Raising a lower bound a few pairs of Majorana operators at a time: one N=N bond of triazene with its N1–N2–N3–H6 dihedral at 70°

Triazene (H₃N₃, SMILES NN=N, with its heavy atoms numbered from the left), turned about its N2–N3 bond so that the dihedral N1–N2–N3–H6 is 70° (from 0°). Bond lengths in Å: N2–N3 1.22. We keep 4 electrons in 4 localized RHF/def2-SVP orbitals, and freeze the other 20. Filled in the mean field: 1 = σ(N2–N3), 2 = π(N2–N3). Empty: 3 = π*(N2–N3), 4 = σ*(N2–N3).

Let a_p and b_p remove an up and a down electron from orbital p, and E_pq = a_p†a_q + b_p†b_q. Then H = Σ h_pq E_pq + ½ Σ (pq|rs) (E_pq E_rs − δ_qr E_ps) is defined by these rounded integrals, with h_pq = h_qp and (pq|rs) = (qp|rs) = (rs|pq). Any others are set to zero. That can drop small repulsion integrals, apart from their mean field, which we add to h. With that and the rounding, this H is only a model of the active space. Energies are in millihartree.
h11 = −3186, h22 = −2166, h33 = −1757, h44 = −1613, h12 = 29, h13 = −41, h14 = 83, h23 = 58, h24 = 68, h34 = −64
(11|11) = 882, (11|22) = 589, (11|33) = 576, (11|44) = 786, (22|22) = 559, (22|33) = 500, (22|44) = 576, (33|33) = 557, (33|44) = 581, (44|44) = 773
(12|12) = 71, (13|13) = 29, (14|14) = 174, (23|23) = 137, (24|24) = 36, (34|34) = 43
(11|12) = −29, (11|24) = −38, (22|14) = −41, (22|23) = −58, (22|24) = −21, (33|12) = −20, (33|14) = 40, (33|23) = 45, (33|24) = −17, (44|12) = −21, (44|24) = −23
(12|14) = −30, (12|23) = −41, (12|34) = 40, (13|24) = 24, (14|23) = 111, (14|34) = 19

Number the spin orbitals so that c_p = a_p and c_(p+4) = b_p. Take the Majorana operators x_j = c_j† + c_j and w_j = c_j† − c_j, the second without its usual factor of i, to keep everything real. They all anticommute, and x_j† = x_j, w_j† = −w_j, x_j² = 1 and w_j² = −1. The occupation of spin orbital j is (1 − x_j w_j)/2. Then H is the average of this sum and its image under the exchange of up and down, j ↔ j + 4:
−4666.25 + 931 x1w1 + 26.5 x1w2 + 30 x1w3 − 82 x1w4 − 26.5 w1x2 − 30 w1x3 + 82 w1x4 + 343.5 x2w2 − 51.5 x2w3 − 6 x2w4 + 51.5 w2x3 + 6 w2x4 − 74 x3w3 + 64 x3w4 − 64 w3x4 − 590 x4w4 + 259 x1w1x2w2 − 4 x1w1x2w4 + 4 x1w1w2x4 + 273.5 x1w1x3w3 + 306 x1w1x4w4 + 220.5 x1w1x5w5 − 14.5 x1w2x5w5 + 14.5 w1x2x5w5 + 294.5 x1w1x6w6 − 19 x1w1x6w8 + 19 x1w1w6x8 + 288 x1w1x7w7 + 393 x1w1x8w8 + 20.5 x1x2w2w3 − 20.5 x1x2w2w4 + 43.5 x1x2w3w4 − 10 x1w2x3w3 − 35.5 x1w2x3w4 − 8 x1w2w3x4 − 10.5 x1w2x4w4 + 17.75 x1w2x5w6 − 15 x1w4x5w6 − 35.5 x1w2w5x6 + 15 w1x4x5w6 − 20.5 x1w2x6w7 + 20.5 x1w2w6x7 − 10 x1w2x7w7 + 20 x1w2x7w8 − 20 x1w2w7x8 − 10.5 x1w2x8w8 + 20 x1x3w3w4 − 9.5 x1w3x4w4 + 7.25 x1w3x5w7 − 14.5 x1w3w5x7 + 12 x1w3x6w8 − 12 x1w3w6x8 + 43.5 x1w4x5w8 + 15 x1w4w5x6 − 87 x1w4w5x8 − 20.5 x1w4x6w6 + 55.5 x1w4x6w7 − 55.5 x1w4w6x7 + 20 x1w4x7w7 + 9.5 x1w4x7w8 − 9.5 x1w4w7x8 − 20.5 w1x2w2x3 + 20.5 w1x2w2x4 + 10 w1x2x3w3 − 8 w1x2x3w4 − 35.5 w1x2w3x4 + 10.5 w1x2x4w4 + 17.75 w1x2w5x6 − 15 w1x4w5x6 + 20.5 w1x2x6w7 − 20.5 w1x2w6x7 + 10 w1x2x7w7 − 20 w1x2x7w8 + 20 w1x2w7x8 + 10.5 w1x2x8w8 + 43.5 w1w2x3x4 − 20 w1x3w3x4 + 9.5 w1x3x4w4 + 7.25 w1x3w5x7 − 12 w1x3x6w8 + 12 w1x3w6x8 + 43.5 w1x4w5x8 + 20.5 w1x4x6w6 − 55.5 w1x4x6w7 + 55.5 w1x4w6x7 − 20 w1x4x7w7 − 9.5 w1x4x7w8 + 9.5 w1x4w7x8 + 181.5 x2w2x3w3 + 270 x2w2x4w4 + 139.75 x2w2x6w6 − 29 x2w3x6w6 − 10.5 x2w4x6w6 + 29 w2x3x6w6 + 10.5 w2x4x6w6 + 250 x2w2x7w7 + 288 x2w2x8w8 − 8.5 x2x3w3w4 + 34.25 x2w3x6w7 − 68.5 x2w3w6x7 + 22.5 x2w3x7w7 + 9 x2w4x6w8 − 18 x2w4w6x8 − 8.5 x2w4x7w7 − 11.5 x2w4x8w8 + 8.5 w2x3w3x4 + 34.25 w2x3w6x7 − 22.5 w2x3x7w7 + 9 w2x4w6x8 + 8.5 w2x4x7w7 + 11.5 w2x4x8w8 + 269 x3w3x4w4 + 139.25 x3w3x7w7 + 290.5 x3w3x8w8 + 10.75 x3w4x7w8 − 21.5 x3w4w7x8 + 10.75 w3x4w7x8 + 193.25 x4w4x8w8

E₀ is the lowest energy of this finite-basis H for N↑ = 2 up and N↓ = 2 down electrons. ⟨H⟩ is linear in the moments, the expectation values of products of Majorana operators. As H is real, we can take the state to be real. Then products that are minus their own adjoint have moment zero, and so do those that change N↑ by an odd number. We also average the state over the exchange, so that images have the same moment. Minimizing ⟨H⟩ over all values of the moments that meet a chosen set of necessary conditions is a semidefinite program, and gives a lower bound (the moment or sum-of-squares hierarchy, or bootstrap).

The conditions that we impose are:
- Box bounds: every moment is within ±1.
- The square O†O has ⟨O†O⟩ ≥ 0 for every real combination O of the operators in a chosen basis, so that their moment matrix ⟨A†B⟩ is positive semidefinite. The basis can hold 1 and any product of two Majorana operators. The matrix has two blocks: mixed, for those that change N↑ by one, and same-spin, for the others. A moment enters the program when it first appears in H or in a condition, so a larger basis can bring new unknowns. So we test a candidate on the known part of its matrix, leaving out the operators whose products with it are new moments.
- Sum rules: ⟨(2N↑ − 4)P⟩ = ⟨(2N↓ − 4)P⟩ = 0 for every operator P that the basis can hold, where 2N↑ = 4 − x1w1 − x2w2 − x3w3 − x4w4 and 2N↓ = 4 − x5w5 − x6w6 − x7w7 − x8w8.

This H is small enough to diagonalize, so we do that first. To make a trial state, we take the main kets of the exact lowest state, and optimize and round their amplitudes. This trial state, which we don't normalize, gives an upper bound. Its kets give the occupations of the spin orbitals, whose creators stand in that order.
ψ = 1000|11001100⟩ − 155|10101010⟩ − 53|01010101⟩ + 48|01011010⟩ + 48|10100101⟩ + 40|10101100⟩ + 40|11001010⟩ + 30|00111100⟩ + 30|11000011⟩ + 18|10010110⟩ + 18|01101001⟩ − 17|10011001⟩ + 12|00110011⟩ − 11|01100110⟩ − 10|00111010⟩ − 10|10100011⟩ − 9|01101100⟩ + 9|10011100⟩ − 9|11000110⟩ + 9|11001001⟩ − 7|10011010⟩ − 7|10101001⟩ + 5|01011100⟩ + 5|11000101⟩ + 3|00110110⟩ − 3|00111001⟩ + 3|01100011⟩ − 3|10010011⟩
Its energy is U ≈ −7097.072, and its correlation energy, counted from its first ket, is 48. By the gap we mean U minus the lower bound, and by a gain or loss a rise or fall of the lower bound. We also use E₀ to judge our progress and decide when to stop.

We start with these operators in the basis:
Block same-spin: 1, x1w1, x1x2, x1w2, x1x3, x1w3, x1x4, x1w4, w1x2, w1w2, w1x3, w1w3, w1x4, w1w4, x2w2, x2x3, x2w3, x2x4, x2w4, w2x3, w2w3, w2x4, w2w4, x3w3, x3x4, x3w4, w3x4, w3w4, x4w4
The bound is then −8559.

At each step we look for single operators or small groups that would rule out the current minimizer, and shortlist them, mainly by cheap estimates that use ψ. We try each candidate by solving again, and keep the one that raises the bound most per operator. Those that we show or work through are picked afterwards: the winner, and a sample that favours large gains and violations. Choices are made before rounding, and ties or very near ties are broken arbitrarily. Gains, losses and computed bounds follow from the rounded gaps, so a very small gain or loss shows as zero. Moments, matrix entries, weights and other diagnostics are each rounded from unrounded values, so they can disagree in the last digits, or show as zero when small. Numbers are computed in floating point unless they are called proved. Proved bounds are rounded outwards, and the windows between them come from the printed numbers, as do percentages. By the minimizer we mean the optimal moments, taken near their analytic centre if they aren't unique.

The dual solution is a certificate: it writes ⟨H⟩ as the bound plus nonnegative terms, such as weighted squares. A term's slack is its value in ψ, so the slacks add up to the gap and show where the bound, or ψ, falls short. In a tight certificate, an operator's square can therefore have a large weight only if the operator nearly annihilates ψ. A certificate's split into squares isn't unique, so squares that we quote in different places can come from different splits.

Step 1. The gap is 1462. We try 22 candidates, and show 10.
Terms with most slack, taking at most one from each block: 87(1 − ⟨x1w4w5x8⟩) has 78; 27(1 + ⟨x1w1x5w5⟩) has 54; 56(1 + ⟨x1w4x6w7⟩) has 51.
(a) The minimizer has ⟨x1w4x5w6⟩ = 1 (0.00 in ψ; coefficient −15 in ⟨H⟩, counting every term with this moment), ⟨x1w4w5x6⟩ = −1 (0.00 in ψ; coefficient 15 in ⟨H⟩) and ⟨x1w1x2w2⟩ = 0.98. For O = x1w2 − w1x2 − x5w8,
⟨O†O⟩ = 3 − 2⟨x1w1x2w2⟩ − 2⟨x1w4x5w6⟩ + 2⟨x1w4w5x6⟩ = 3.00 − 1.96 − 2.00 − 2.00 = −2.96, against 1.1 in ψ.
Adding x5w8 would bring in 4 new moments, and constrain ⟨x1w4w5x8⟩, ⟨x1w4x6w7⟩, ⟨x1w4w6x7⟩, ⟨x1w4x5w8⟩ and 6 more, whose box-bound terms have slack 78 + 51 + 51 + 39 + 90 = 309. It gains 314.
(b) The minimizer has ⟨x1w1x7w7⟩ = 1 (−0.94 in ψ), ⟨x1w1x4w4⟩ = −1.00 and ⟨x3w3x8w8⟩ = 1. For O = x1w1 + x4w4 − x7w7,
⟨O†O⟩ = 3 + 2⟨x1w1x4w4⟩ − 2⟨x1w1x7w7⟩ − 2⟨x3w3x8w8⟩ = 3.00 − 2.00 − 2.00 − 2.00 = −3.00, against 1.0 in ψ.
Adding x7w7 would constrain ⟨x1w1x7w7⟩, ⟨x3w3x7w7⟩, ⟨x2w3x7w7⟩, ⟨w2x3x7w7⟩ and 4 more, whose box-bound terms have slack 47 + 41 + 20 + 20 + 45 = 173. It gains 242.
Gains from other candidates: x5w8, w5x8 and x6w7 → 732; w5x8 → 314; x6w6 → 222; x6w7 → 298; w6x7 → 298; w6x8 → 62; x8w8 → 92; x1w5, w1x5 and w1w5 → 108.
We keep x5w8.

Step 2. The gap is 1148. We try 23 candidates, and show 7.
(a) The minimizer has ⟨x2w2x8w8⟩ = 1 (−0.94 in ψ), ⟨x1w1x4w4⟩ = −1.00 and ⟨x1w1x6w6⟩ = 1. For O = x1w1 + x4w4 − x6w6,
⟨O†O⟩ = 3 + 2⟨x1w1x4w4⟩ − 2⟨x1w1x6w6⟩ − 2⟨x2w2x8w8⟩ = 3.00 − 2.00 − 2.00 − 2.00 = −3.00, against 1.0 in ψ.
Adding x6w6 would constrain ⟨x2w2x6w6⟩, ⟨x2w2x8w8⟩, ⟨x2w3x6w6⟩, ⟨w2x3x6w6⟩ and 3 more, whose box-bound terms have slack 41 + 27 + 26 + 26 + 41 = 161. It gains 201.
(b) The minimizer has ⟨x1w2x6w7⟩ = 1 (0.00 in ψ; coefficient −20.5 in ⟨H⟩), ⟨w1x2x6w7⟩ = −1 (0.00 in ψ; coefficient 20.5 in ⟨H⟩) and ⟨x1w1x2w2⟩ = 0.95. For O = x1w2 − w1x2 − x6w7,
⟨O†O⟩ = 3 − 2⟨x1w1x2w2⟩ − 2⟨x1w2x6w7⟩ + 2⟨w1x2x6w7⟩ = 3.00 − 1.90 − 2.00 − 2.00 = −2.90, against 1.1 in ψ.
Adding x6w7 would bring in 6 new moments, and constrain ⟨w1x4x6w7⟩, ⟨x2w3w6x7⟩, ⟨x2w3x6w6⟩, ⟨x2w3x6w7⟩ and 3 more, whose box-bound terms have slack 51 + 49 + 26 + 24 + 61 = 211. It gains 251.
Gains from other candidates: x6w8 → 62; w6x7 → 251; x7w7 → 219; w7x8 → 80; x1x5, x1w5 and w1w5 → 107.
We keep x6w7.

Step 3. The gap is 897. We try 26 candidates.
The off-diagonal moments that lower the minimizer's energy most, relative to ψ, are ⟨w1x4w6x7⟩ = −1 (−0.08 in ψ; coefficient 55.5 in ⟨H⟩), ⟨w1x4w5x8⟩ = −1 (−0.10 in ψ; coefficient 43.5 in ⟨H⟩) and ⟨x1w2w5x6⟩ = 1 (−0.01 in ψ; coefficient −35.5 in ⟨H⟩).
As a check, we then solve for each operator not yet in block same-spin, with these gains: x5w5 → 168; x5x6 → 0; x5w6 → 140; x5x7 → 0; x5w7 → 44; x5x8 → 4; w5x6 → 141; w5w6 → 0; w5x7 → 44; w5w7 → 0; w5x8 → 167; w5w8 → 4; x6w6 → 169; x6x7 → 0; x6x8 → 0; x6w8 → 61; w6x7 → 165; w6w7 → 0; w6x8 → 61; w6w8 → 0; x7w7 → 195; x7x8 → 0; x7w8 → 80; w7x8 → 80; w7w8 → 0; x8w8 → 92.
The best of these is also the best of our candidates. We keep x7w7.

Step 4. The gap is 702. We try 23 candidates, and show 9.
Terms with most slack: 56(1 + ⟨w1x4w6x7⟩) has 51; 24(1 + ⟨x2w2x6w6⟩) has 48.
(a) The minimizer has ⟨x2w2x6w6⟩ = −1 (0.98 in ψ) and ⟨x2w2⟩ = −0.95. For O = x2x6 + w2x6 + w2w6,
⟨O†O⟩ = 3 + 4⟨x2w2⟩ + 2⟨x2w2x6w6⟩ = 3.00 − 3.80 − 2.00 = −2.80, against 1.2 in ψ.
Adding x2x6, w2x6 and w2w6 would constrain ⟨x2w2x6w6⟩, whose box-bound term has slack 48. They gain 44.
(b) The minimizer has ⟨w1x4x5w6⟩ = −1 (0.00 in ψ; coefficient 15 in ⟨H⟩), ⟨w1x4w5x6⟩ = 1 (0.00 in ψ; coefficient −15 in ⟨H⟩) and ⟨x1w1x2w2⟩ = 0.95. For O = x1w2 − w1x2 + w5x8,
⟨O†O⟩ = 3 − 2⟨x1w1x2w2⟩ + 2⟨w1x4x5w6⟩ − 2⟨w1x4w5x6⟩ = 3.00 − 1.90 − 2.00 − 2.00 = −2.90, against 1.1 in ψ.
Adding w5x8 would bring in 4 new moments, and constrain ⟨w1x4w6x7⟩, ⟨w1x4w5x8⟩, ⟨w1x4x6w6⟩, ⟨w1x4x5w6⟩ and 3 more, whose box-bound terms have slack 51 + 39 + 21 + 15 + 34 = 160. It gains 156.
Gains from other candidates: x5w6 → 139; x5w6 and w5x6 → 251; w5x6 → 139; w5x6, w5x8 and w6x7 → 355; x6w6 → 121; w6x7 → 145; x8w8 → 84.
We keep w5x8.

Step 5. The gap is 546. We try 23 candidates, and show 10.
(a) The minimizer has ⟨w1x2x5w5⟩ = −1 (0.00 in ψ; coefficient 14.5 in ⟨H⟩), ⟨w1x2x6w6⟩ = 1 (0.00 in ψ; coefficient 0 in ⟨H⟩) and ⟨x1w1x2w2⟩ = 0.94. For O = x1w1 − x2w2 + w5x6,
⟨O†O⟩ = 3 − 2⟨x1w1x2w2⟩ + 2⟨w1x2x5w5⟩ − 2⟨w1x2x6w6⟩ = 3.00 − 1.88 − 2.00 − 2.00 = −2.88, against 1.1 in ψ.
Adding w5x6 would bring in 4 new moments, and constrain ⟨x1w2w5x6⟩, ⟨w1x2w6x7⟩, ⟨w1x2x7w8⟩, ⟨w1x2w7x8⟩ and 3 more, whose box-bound terms have slack 36 + 20 + 20 + 20 + 32 = 128. It gains 124.
(b) The minimizer has ⟨x2w2x6w6⟩ = −1 (0.98 in ψ) and ⟨x2w2⟩ = −0.95. For O = x2w6 + w2x6 + w2w6,
⟨O†O⟩ = 3 + 2⟨x2w2x6w6⟩ + 4⟨x2w2⟩ = 3.00 − 2.00 − 3.80 = −2.80, against 1.2 in ψ.
Adding x2w6, w2x6 and w2w6 would constrain ⟨x2w2x6w6⟩, whose box-bound term has slack 48. They gain 43.
Gains from other candidates: x5w6 → 124; x5w6 and w5x6 → 222; x5w6, w5x6 and x6w6 → 302; x5w6, w5x6 and w7x8 → 252; x6w6 → 101; w6x8 → 56; x7w8 → 69; w7x8 → 69.
We keep w5x6.

Step 6. The gap is 422. We try 22 candidates, and show 11.
Terms with most slack: 24(1 + ⟨x2w2x6w6⟩) has 48; 21(1 + ⟨x4w4x8w8⟩) has 41; 29(1 + ⟨w2x3x6w6⟩) has 26.
(a) The minimizer has ⟨x1w2x5w5⟩ = 1 (0.00 in ψ; coefficient −14.5 in ⟨H⟩), ⟨x1w2x6w6⟩ = −1 (0.00 in ψ; coefficient 0 in ⟨H⟩) and ⟨x1w1x2w2⟩ = 0.92. For O = x1w1 − x2w2 − x5w6,
⟨O†O⟩ = 3 − 2⟨x1w1x2w2⟩ − 2⟨x1w2x5w5⟩ + 2⟨x1w2x6w6⟩ = 3.00 − 1.84 − 2.00 − 2.00 = −2.84, against 1.1 in ψ.
Adding x5w6 would bring in 4 new moments, and constrain ⟨x1w2w6x7⟩, ⟨x1w2x7w8⟩, ⟨x1w2w7x8⟩, ⟨x1w2x5w6⟩ and 2 more, whose box-bound terms have slack 20 + 20 + 20 + 18 + 15 = 93. It gains 98.
(b) The minimizer has ⟨x2w2x6w6⟩ = −1 (0.98 in ψ) and ⟨x1w1x6w6⟩ = 1. For O = x1w1 − x2w2 − x6w6,
⟨O†O⟩ = 3 − 2⟨x1w1x2w2⟩ − 2⟨x1w1x6w6⟩ + 2⟨x2w2x6w6⟩ = 3.00 − 1.84 − 2.00 − 2.00 = −2.84, against 1.2 in ψ.
Adding x6w6 would constrain ⟨x2w2x6w6⟩, ⟨w2x3x6w6⟩, ⟨x1w2x6w6⟩, ⟨x1w1x6w6⟩ and 2 more, whose box-bound terms have slack 48 + 26 + 11 + 2 + 2 = 89. It gains 91.
Gains from other candidates: x5x6 → 4; x5w7 → 43; x5x8 → 5; w5x7 → 43; w6x7 → 75; x7w8 and w7x8 → 84; x8w8 → 81; x2x6, x2w6 and w2x6 → 42; x2x6, w2x6 and w2w6 → 42.
We keep x5w6. To see why x5w6 and w5x6 go together, note that x5w6|11001100⟩ = w5x6|11001100⟩. So this ket of ψ is annihilated by x5w6 − w5x6. Its square averages to 0.13 in ψ, against 1.0 for x5w6 alone.

In tables, O combines the new operators, and perhaps some already in the basis, so that its square has a negative average at the minimizer.

Step 7. The gap is 324. We try 25 candidates, and show 10.
Off the diagonal, the energy is lowered most by ⟨w2x3x6w6⟩ = −1 (−0.09 in ψ; coefficient 29 in ⟨H⟩), ⟨w2x3w6x7⟩ = −1 (−0.29 in ψ; coefficient 34.25 in ⟨H⟩) and ⟨x3w4w7x8⟩ = 1 (−0.01 in ψ; coefficient −21.5 in ⟨H⟩).
add | O | ⟨O†O⟩ | in ψ | gain
x5w7 | w2x4 − x5w7 + 0.6 w1x3 − 0.6 w2w4 | −1.6 | 1.5 | 42
x5w7, x6w8, w6x8 | x1w1 − x2w2 − 0.6 x6w8 + 0.6 w6x8 + 0.03 x5w7 | −3.3 | 1.5 | 115
w5x7 | w2x4 + w5x7 + 0.6 w1x3 − 0.6 w2w4 | −1.6 | 1.5 | 42
x6w6 | x2w2 + x6w6 − 0.6 x1w1 + 0.6 x7w7 | −3.2 | 0.73 | 80
x6w8 | x1w1 − x2w2 − x6w8 | −2.9 | 1.1 | 55
w6x7 | x2w2 + 0.9 w6x7 − 0.8 x1w1 | −1.6 | 0.88 | 54
w7x8 | x3w4 − w3x4 − w7x8 | −2.9 | 1.2 | 30
x8w8 | x4w4 + x8w8 − 1 | −2.9 | 1.0 | 81
x2x6, x2w6, w2x6 | x2x6 + x2w6 + w2x6 | −2.8 | 1.2 | 42
x2x6, w2x6, w2w6 | x2x6 + w2x6 + w2w6 | −2.8 | 1.2 | 42
We keep x8w8. Note that x8w8|11001100⟩ = |11001100⟩. So this ket of ψ is annihilated by x8w8 − 1. Its square averages to 0.027 in ψ, against 1.0 for x8w8 alone. The new certificate has x8w8 in the square of x8w8 − 0.62 x2w2 + 0.53 x4w4 − 2.14 + …, with weight 20.

Step 8. The gap is 243.0. We try 24 candidates, and show 9.
(a) The minimizer has ⟨x2w4x6w6⟩ = −1 (0.02 in ψ; coefficient −10.5 in ⟨H⟩), ⟨x1w1x6w8⟩ = 1 (0.02 in ψ; coefficient −19 in ⟨H⟩) and ⟨x1w1x2w2⟩ = 0.89. For O = x1w1 − x2w2 − x6w8,
⟨O†O⟩ = 3 − 2⟨x1w1x2w2⟩ − 2⟨x1w1x6w8⟩ + 2⟨x2w4x6w6⟩ = 3.00 − 1.78 − 2.00 − 2.00 = −2.78, against 1.1 in ψ.
Adding x6w8 would bring in the new moments ⟨x2w4w6x7⟩, ⟨x2w4x7w8⟩ and ⟨x2w4w7x8⟩, and constrain ⟨x2w4w6x8⟩, ⟨x1w3x6w8⟩, ⟨w1x3x6w8⟩, ⟨x2w4x6w8⟩ and 2 more, whose box-bound terms have slack 17 + 12 + 12 + 9 + 8 = 58. It gains 54.8.
(b) The minimizer has ⟨x1w1w6x7⟩ = 1 (−0.06 in ψ; coefficient 0 in ⟨H⟩) and ⟨x1w1x6w6⟩ = 1. For O = x1w6 − 0.7 w1x6 + 0.7 w1x7,
⟨O†O⟩ = 1.98 − 1.4⟨x1w1x6w6⟩ − 1.4⟨x1w1w6x7⟩ = 1.98 − 1.40 − 1.40 = −0.82, against 0.75 in ψ.
Adding x1w6, w1x6 and w1x7 would constrain ⟨x1w1x6w6⟩ and ⟨x1w1w6x7⟩, whose box-bound terms have slack 4 + 2 = 6. They gain 19.8.
Gains from other candidates: x5w5 → 54.0; x5w5 and x6w6 → 54.0; x5w7 → 41.7; w5w8 → 5.8; x6w6 → 54.0; w6x7 → 52.8; w6x8 → 54.6.
We keep x6w8.

Step 9. The gap is 188.2. We try 25 candidates, and show 8.
Terms with most slack: 34(1 + ⟨w2x3w6x7⟩) has 24; 26(1 + ⟨w2x3x6w6⟩) has 24; 22(1 − ⟨x3w4w7x8⟩) has 22.
Off the diagonal, the energy is lowered most by ⟨w2x3x6w6⟩ = −1 (−0.09 in ψ; coefficient 29 in ⟨H⟩), ⟨w2x3w6x7⟩ = −1 (−0.29 in ψ; coefficient 34.25 in ⟨H⟩), ⟨x3w4w7x8⟩ = 1 (−0.01 in ψ; coefficient −21.5 in ⟨H⟩) and ⟨x1w1w6x8⟩ = −1 (−0.02 in ψ; coefficient 19 in ⟨H⟩).
add | O | ⟨O†O⟩ | in ψ | gain
x5w5 | x5w5 − 0.6 x2w2 − 0.6 w2x3 + 0.6 w2x4 | −1.5 | 1.0 | 46.6
x5w7 | w1x3 − x5w7 + 0.6 x1x3 + 0.6 w2x4 | −1.6 | 1.5 | 31.9
x6w6 | x6w6 − 0.6 x1w1 + 0.6 w2x3 − 0.6 w2x4 | −1.5 | 0.90 | 46.6
w6x7 | x1w1 − x2w2 − w6x7 | −2.8 | 1.1 | 53.9
w6x8 | x1w1 − x2w2 + w6x8 | −2.8 | 1.1 | 37.6
w7x8 | x3w4 − w3x4 − w7x8 | −2.8 | 1.2 | 30.4
x3w7, x4x8, w4x8 | w4x8 + 0.7 x3w7 − 0.7 x4x8 | −0.79 | 0.61 | 16.9
x3w7, w4x8, w4w8 | w4x8 + 0.7 x3w7 − 0.7 w4w8 | −0.79 | 0.61 | 16.9
We keep w6x7.

Step 10. The gap is 134.3. We try 21 candidates, and show 9.
Terms with most slack: 22(1 − ⟨x3w4w7x8⟩) has 22; 15(1 − ⟨x1w3w5x7⟩) has 14; 12(1 − ⟨x1w3w6x8⟩) has 12.
(a) The minimizer has ⟨x1w3w5x7⟩ = 1 (0.02 in ψ; coefficient −14.5 in ⟨H⟩), ⟨x1w3w6x8⟩ = 1 (0.04 in ψ; coefficient −12 in ⟨H⟩), ⟨x1w1⟩ = −0.98 and ⟨w1w2x3x4⟩ = −0.03. For O = w1x3 − x5w7 + 0.6 x1x3 + 0.6 w2x4,
⟨O†O⟩ = 2.72 − 2⟨x1w3w5x7⟩ + 1.2⟨x1w1⟩ − 1.2⟨w1w2x3x4⟩ − 1.2⟨x1w3w6x8⟩ = 2.72 − 2.00 − 1.18 + 0.04 − 1.20 = −1.62, against 1.5 in ψ.
Adding x5w7 would bring in the new moments ⟨x1w3x7w8⟩ and ⟨x1w3w7x8⟩, and constrain ⟨x1w3w5x7⟩, ⟨x1w3w6x8⟩ and ⟨x1w3x5w7⟩, whose box-bound terms have slack 14 + 12 + 7 = 33. It gains 32.1.
(b) The minimizer has ⟨w2x4x6w6⟩ = 1.00 (−0.02 in ψ; coefficient 10.5 in ⟨H⟩), ⟨x1w1w6x8⟩ = −1 (−0.02 in ψ; coefficient 19 in ⟨H⟩) and ⟨x1w1x2w2⟩ = 0.87. For O = x1w1 − x2w2 + w6x8,
⟨O†O⟩ = 3 − 2⟨x1w1x2w2⟩ + 2⟨x1w1w6x8⟩ − 2⟨w2x4x6w6⟩ = 3.00 − 1.74 − 2.00 − 2.00 = −2.74, against 1.1 in ψ.
Adding w6x8 would bring in the new moments ⟨w2x4x7w8⟩ and ⟨w2x4w7x8⟩, and constrain ⟨x1w3w6x8⟩, ⟨w1x3w6x8⟩, ⟨w2x4w6x8⟩ and ⟨x1w1w6x8⟩, whose box-bound terms have slack 12 + 12 + 9 + 8 = 41. It gains 38.1.
Gains from other candidates: x5w5 and x6w6 → 20.1; w5x7 → 31.9; x6w6 → 20.1; x7w8 → 31.1; x7w8 and w7x8 → 44.2; w7x8 → 31.2; w3x7, x4w8 and w4w8 → 17.0.
We keep w6x8.

Step 11. The gap is 96.2. We try 21 candidates, and show 8.
Terms with most slack: 22(1 − ⟨x3w4w7x8⟩) has 22; 15(1 − ⟨x1w3w5x7⟩) has 14; 11(1 + ⟨x3w4x7w8⟩) has 11.
Off the diagonal, the energy is lowered most by ⟨x3w4w7x8⟩ = 1 (−0.01 in ψ; coefficient −21.5 in ⟨H⟩), ⟨x1w3w5x7⟩ = 1 (0.02 in ψ; coefficient −14.5 in ⟨H⟩), ⟨x2w3w6x7⟩ = 0.46 (0.29 in ψ; coefficient −68.5 in ⟨H⟩) and ⟨x3w4x7w8⟩ = −1 (0.01 in ψ; coefficient 10.75 in ⟨H⟩).
add | O | ⟨O†O⟩ | in ψ | gain
x5w5 | x5w5 + 0.9 x8w8 − 0.8 x2w2 + 0.7 x1w1 | −0.53 | 0.085 | 12.5
x5w5, x6w6 | x2w2 + x6w6 − 0.9 x1w1 − 0.9 x5w5 | −1.2 | 0.43 | 12.5
x5w7 | w1x3 + 0.7 x1x3 − 0.7 x5w7 | −0.79 | 0.57 | 21.6
x6w6 | x1w1 − 0.7 x6w6 − 0.5 x2w2 | −0.26 | 0.18 | 12.5
x7w8 | x3w4 − w3x4 + x7w8 | −2.8 | 1.2 | 31.1
x7w8, w7x8 | x3w4 − w3x4 + x7w8 − w7x8 | −7.5 | 0.34 | 43.9
w7x8 | x3w4 − w3x4 − w7x8 | −2.8 | 1.2 | 31.1
x3x8, x4w7, w4w7 | w4w7 + 0.7 x3x8 − 0.7 x4w7 | −0.79 | 0.61 | 16.7
We keep x7w8.

Steps 12 to 15, showing only what we keep:
step | gap | add | O | ⟨O†O⟩ | in ψ | gain
12 | 65.1 | w5x7 | x1w3 + 0.7 w1w3 − 0.7 w5x7 | −0.79 | 0.57 | 21.6
13 | 43.5 | w7x8 | w3x4 − 0.7 w3w4 + 0.7 w7x8 | −0.79 | 0.61 | 12.9
14 | 30.6 | x5w5 | x5w5 + 0.9 x8w8 − 0.8 x2w2 + 0.7 x1w1 | −0.54 | 0.085 | 11.9
15 | 18.68 | x5w7 | x1w3 + 0.7 w1w3 + 0.7 x5w7 | −0.80 | 0.57 | 6.51

Step 16. The gap is 12.17.
Off the diagonal, the energy is lowered most by ⟨x2w3w6x7⟩ = 0.38 (0.29 in ψ; coefficient −68.5 in ⟨H⟩), ⟨x1w4w5x8⟩ = 0.15 (0.10 in ψ; coefficient −87 in ⟨H⟩) and ⟨x2w3x6w7⟩ = −0.38 (−0.29 in ψ; coefficient 34.25 in ⟨H⟩).
We find no single operator or small group that rules out the minimizer.
A larger group can help where its members can't. So when progress is slow, we may also add many of a block's operators at once, and repeatedly drop those that the certificate needs least. Of the groups along the way that are small enough for one step (never over 14) and keep over 15% of the gain that the pruning starts with, we take the one that gains most per operator. Blocks that lack fewer than four operators are left out. A dash means that the operators added gain too little to be worth pruning, or that pruning left no such group. In block mixed the pruning starts from only 40 of the missing operators.
block | missing operators | gain from all | group left by pruning | its gain | per operator
same-spin | 13 | 0.00 | – | – | –
mixed | 64 | 8.48 | x2w7, w2x7, w2w7, x3x6 | 3.66 | 0.92
We keep x2w7, w2x7, w2w7 and x3x6.

Steps 17 and 18, showing only what we keep:
step | gap | add | O | ⟨O†O⟩ | in ψ | gain
17 | 8.51 | x2x6 | w2w7 − 0.5 w2x7 + 0.45 x2w7 + 0.3 x3x6 − 0.1 x2x6 | −0.010 | 0.016 | 0.60
18 | 7.91 | w2x6 | x2w7 + w2w7 − 0.6 x2x6 − 0.6 w2x6 + 0.3 x3x6 | −0.032 | 0.030 | 0.81

Step 19. The gap is 7.10. We try 39 candidates, and show 7.
Terms with most slack: the square of x1w4 − 0.83 x1x4 + 0.8 w1w4 − 0.71 w1x4 + … with weight 107 has 1.6; the square of w2w7 + 0.5 x2w7 − 0.45 w2x7 + 0.31 x3x6 + … with weight 71 has 0.9.
Off the diagonal, the energy is lowered most by ⟨x1w4w5x8⟩ = 0.15 (0.10 in ψ; coefficient −87 in ⟨H⟩), ⟨w1x2w5x6⟩ = −0.13 (0.01 in ψ; coefficient 17.75 in ⟨H⟩) and ⟨x1w2x5w6⟩ = −0.12 (0.01 in ψ; coefficient 17.75 in ⟨H⟩).
Gains from some candidates: x1w7 and w1w7 → 0.00; x1w7, w1w7 and w3w7 → 0.01; x1w7, x4x6 and x4w7 → 0.01; w2w6 → 0.03; w2w6, x3x7 and x3w7 → 0.12; x3x7 and x3w7 → 0.04; x3x7, x3w7 and w3w7 → 0.12.
We again add many operators at once and prune them. In block mixed the pruning starts from only 40 of the missing operators.
block | missing operators | gain from all | group left by pruning | its gain | per operator
same-spin | 13 | 0.00 | – | – | –
mixed | 58 | 3.41 | w1x5, x3x7, x3w7, w3w7 | 0.50 | 0.13
We keep w1x5, x3x7, x3w7 and w3w7.

Steps 20 to 22, showing only what we keep:
step | gap | add | O | ⟨O†O⟩ | in ψ | gain
20 | 6.60 | x4x8, x4w8, w4w8 | x4w8 − 0.5 x4x8 − 0.5 w4w8 + 0.1 w1x5 | −0.018 | 0.010 | 1.08
21 | 5.52 | w7w8 | w7x8 − w7w8 + 0.9 x3x4 − 0.8 x3w4 − 0.5 w3w4 + 0.4 w3x4 | −0.026 | 0.083 | 0.36
22 | 5.16 | x6x7 | x2w3 + x6w7 − 0.74 x6x7 − 0.7 x2x3 + 0.14 x7w7 + 0.1 x1w4 | −0.0073 | 0.027 | 0.34

With 30 operators added, the bound is −7101.89 and the gap is 4.82. We stop here to keep the program small.

Gains from completing one block: same-spin → 0.14; mixed → 2.02.
Putting every allowed operator into the basis would leave a gap of 1.380.

To see which of the first 18 choices still matter, we take each out of the final basis in turn:
operators | gain when added | loss if removed now
x5w8 | 314 | 38.5
x6w7 | 251 | 4.96
x7w7 | 195 | 16.15
w5x8 | 156 | 38.5
w5x6 | 124 | 21.16
x5w6 | 98 | 21.19
x8w8 | 81 | 0.50
x6w8 | 54.8 | 0.29
w6x7 | 53.9 | 29.0
w6x8 | 38.1 | 8.71
x7w8 | 31.1 | 0.25
w5x7 | 21.6 | 7.15
w7x8 | 12.9 | 1.33
x5w5 | 11.9 | 8.20
x5w7 | 6.51 | 7.24
x2w7, w2x7, w2w7, x3x6 | 3.66 | 1.00
x2x6 | 0.60 | 0.93
w2x6 | 0.81 | 0.38

The sum-of-squares certificate for the conditions that we chose, rounded to rational numbers and verified in exact arithmetic, proves E₀ ≥ −7101.90. These are some of its main squares:
weight | operator | slack
150 | w1x4 + 0.88 x1x4 − 0.87 w1w4 − 0.8 x1w4 + … | 0.72
48 | x4w8 − 0.51 w4w8 − 0.49 x4x8 + 0.18 x3w7 + … | 0.48
40 | x3w7 − 0.69 x3x7 − 0.41 x2x6 − 0.4 w3w7 + … | 0.30
39 | x1w2 − 0.99 w1x2 + 0.93 x3w4 − 0.73 w3x4 + … | 0.95
37 | w2w4 + 0.92 w1w3 − 0.88 w2x4 + 0.78 x1w3 + … | 0.60
29 | x2x3 + 0.59 w2x3 − 0.57 x6w7 + 0.46 w1w4 + … | 0.18
Note that w1x4|11001100⟩ = −x1x4|11001100⟩. So this ket of ψ is annihilated by w1x4 + x1x4. Its square averages to 0.026 in ψ, against 1.0 for w1x4 alone.
Note that x4w8|11001100⟩ = w4w8|11001100⟩. So this ket of ψ is annihilated by x4w8 − w4w8. Its square averages to 0.027 in ψ, against 1.0 for x4w8 alone.
Note that x3w7|11001100⟩ = x3x7|11001100⟩. So this ket of ψ is annihilated by x3w7 − x3x7. Its square averages to 0.11 in ψ, against 1.0 for x3w7 alone.

With the trial state, we have proved −7101.90 ≤ E₀ ≤ −7097.07, a window of 4.83, or 10% of ψ's correlation energy. Our earlier diagonalization gave E₀ ≈ −7097.11, so the lower bound is off by 4.79 and the upper by 0.04.